Stability against breakup of charges (−1, −2, −2, +3, +2) of masses (5, 5, 5, 1.5, 1) in a plane

Five point charges move in a continuous plane, with H = Σ pᵢ²/2mᵢ + Σᵢ<ⱼ qᵢqⱼ/rᵢⱼ and ħ = 1. Particles 1 to 5 have charges −1, −2, −2, +3, +2 and masses 5, 5, 5, 1.5, 1. E is the bottom of the spectrum, at zero total momentum, with identical particles symmetric in space. Labels such as 14 name groups of particles. Is there a bound state, and by how much?

All bounds are rounded outwards (lower ones down, upper ones up), with T rounded up. Percentages come from the printed numbers and, except the first trial function's, are rounded down.

By the HVZ theorem the continuum starts at the lowest breakup into two fragments. A trial energy proves binding only against lower bounds on those. A fragment with no attraction counts as 0, and a pair with attraction −g/r and ν = 1/mᵢ + 1/mⱼ has −2g²/ν. Triples are bounded below by a verified local energy (Barta) or by their pairs, and quadruples by a splitting into triples. Upper bounds come from Gaussians or from their own breakups. Rounded outwards:
14: g = 3, ν = 13/15, energy [−20.770, −20.769]
15: g = 2, ν = 1.2, energy [−6.667, −6.666]
24, 34: g = 6, ν = 13/15, energy [−83.077, −83.076]
25, 35: g = 4, ν = 1.2, energy [−26.667, −26.666]
124, 134: [−89.935, −89.366], at least 7.5% below its pair 24
125, 135: [−26.936, −26.733], at least 0.24% below its pair 25
145: [−20.800, −20.769], not shown to be below its pair 14
234: [−118.414, −117.839], at least 41% below its pair 24
235: [−31.672, −31.403], at least 17% below its pair 25
245, 345: [−83.197, −83.076], not shown to be below its pair 24
1234: [−121.592, −117.839]
1235: [−33.763, −31.403]
1245, 1345: [−95.626, −89.743]
2345: [−148.080, −130.413]

The breakups, up to symmetry, are:
fragments | their charges | energy
2345 + 1 | +1, −1 | [−148.080, −130.413]
234 + 15 | −1, +1 | [−125.081, −124.505]
1234 + 5 | −2, +2 | [−121.592, −117.839]
124 + 35 | 0, 0 | [−116.602, −116.032]
125 + 34 | −1, +1 | [−110.013, −109.809]
1245 + 3 | +2, −2 | [−95.626, −89.743]
245 + 13 | +3, −3 | [−83.197, −83.076]
235 + 14 | −2, +2 | [−52.442, −52.172]
1235 + 4 | −3, +3 | [−33.763, −31.403]
145 + 23 | +4, −4 | [−20.800, −20.769]
123 + 45 | −5, +5 | 0
The lowest is 2345 + 1. If the lowest breakup has oppositely charged fragments, their 1/r tail binds them. So it's enough to get below the breakups whose fragments aren't oppositely charged, which lie at or above −116.602 (124 + 35). The fragments 2345 + 1 already do, so the system is bound whatever a trial function gives.

A first trial function is exp(−Σ aᵢⱼrᵢⱼ²), with a₁₄ = 1.0, a₁₅ = 2.0, a₂₄ = a₃₄ = 43, a₂₅ = a₃₅ = 2.7 and the rest zero. Its kinetic energy is Σaν ≈ (1.0 × 13/15 + 2.0 × 1.2 + 2 × 43 × 13/15 + 2 × 2.7 × 1.2) ≈ 84.3. Each ⟨1/r⟩ is √(2π/Ω), where Ω is the pair's resistance in a network of conductances aᵢⱼ: Ω₁₂ = Ω₁₃ = 0.4194, Ω₁₄ = 0.4107, Ω₁₅ = 0.3527, Ω₂₃ = 0.04376, Ω₂₄ = Ω₃₄ = 0.02249, Ω₂₅ = Ω₃₅ = 0.1759, Ω₄₅ = 0.1740. The potential energy is 4 × 3.871 − 3 × 3.911 − 2 × 4.221 + 4 × 11.98 − 12 × 16.71 − 8 × 5.977 + 6 × 6.009 ≈ −169.1. The total, about −84.8, is 43% short of −148.080.

Sums of such Gaussians, symmetrized and with every aᵢⱼ locally optimized as a random search adds terms, under a growing cap on their widths, give in ball arithmetic the upper bounds U. Margins are relative, and rounded down.
Gaussians | U | margin below −148.080 | below −130.413 (no proof) | seconds
1 | −103.0 | −30.5% | −21.1% | 0.03
4 | −125.2 | −15.5% | −4.00% | 0.2
12 | −132.6 | −10.5% | 1.67% | 0.7
35 | −135.082 | −8.78% | 3.58% | 2.0
100 | −135.740 | −8.34% | 4.08% | 6.2
300 | −135.855 | −8.26% | 4.17% | 31

The system is bound, as argued above. But U doesn't get below −148.080, so no least binding energy is proved. A separate splitting of H into triples gives E ≥ −174.07, so the binding energy is at most 43.7.

In the last trial state (⟨1/r⟩ is rounded so as to raise the energy, and ⟨r⟩ is uncertified):
pairs | qᵢqⱼ | ⟨1/r⟩ | ⟨r⟩ | ⟨r⟩ of the pair alone
12, 13 | +2 | 6.5533 | 0.237 | –
14 | −3 | 7.8015 | 0.232 | 0.144
15 | −2 | 7.3286 | 0.248 | 0.300
23 | +4 | 12.506 | 0.118 | –
24, 34 | −6 | 22.914 | 0.0908 | 0.0722
25, 35 | −4 | 10.195 | 0.189 | 0.150
45 | +6 | 7.7756 | 0.206 | –
Its potential energy is thus V ≤ −271.69, and its kinetic energy is found to be T ≤ 11.707/m₁ + 84.641/m₂ + 84.641/m₃ + 119.95/m₄ + 19.697/m₅. For other masses the same state, best dilated, gives E ≤ −V²/(4T). That proves binding if it's below each breakup whose fragments don't have opposite charges, since a 1/r tail binds any that do. For a fragment of three or more, lighter particles keep the lower bound, and ones f times as heavy at worst multiply it by f. For example:
change | T | E ≤ | those breakups ≥ | verdict
m₁ × 0.8 | 136.45 | −135.24 | −116.61 (124 + 35) | bound
m₁ × 1.25 | 135.40 | −136.29 | −139.09 (124 + 35) | undecided
m₂ × 0.8 | 140.10 | −131.71 | −116.61 (124 + 35) | bound
m₂ × 1.25 | 132.48 | −139.29 | −139.09 (124 + 35) | bound
m₄ × 0.8 | 155.86 | −118.40 | −116.61 (124 + 35) | bound
m₄ × 1.25 | 119.87 | −153.94 | −139.09 (124 + 35) | bound
m₅ × 0.8 | 140.79 | −131.07 | −112.01 (124 + 35) | bound
m₅ × 1.25 | 131.93 | −139.87 | −121.94 (124 + 35) | bound
m₂ and m₃ × 0.8 | 144.33 | −127.85 | −115.54 (124 + 35) | bound
m₂ and m₃ × 1.25 | 129.10 | −142.94 | −140.01 (124 + 35) | bound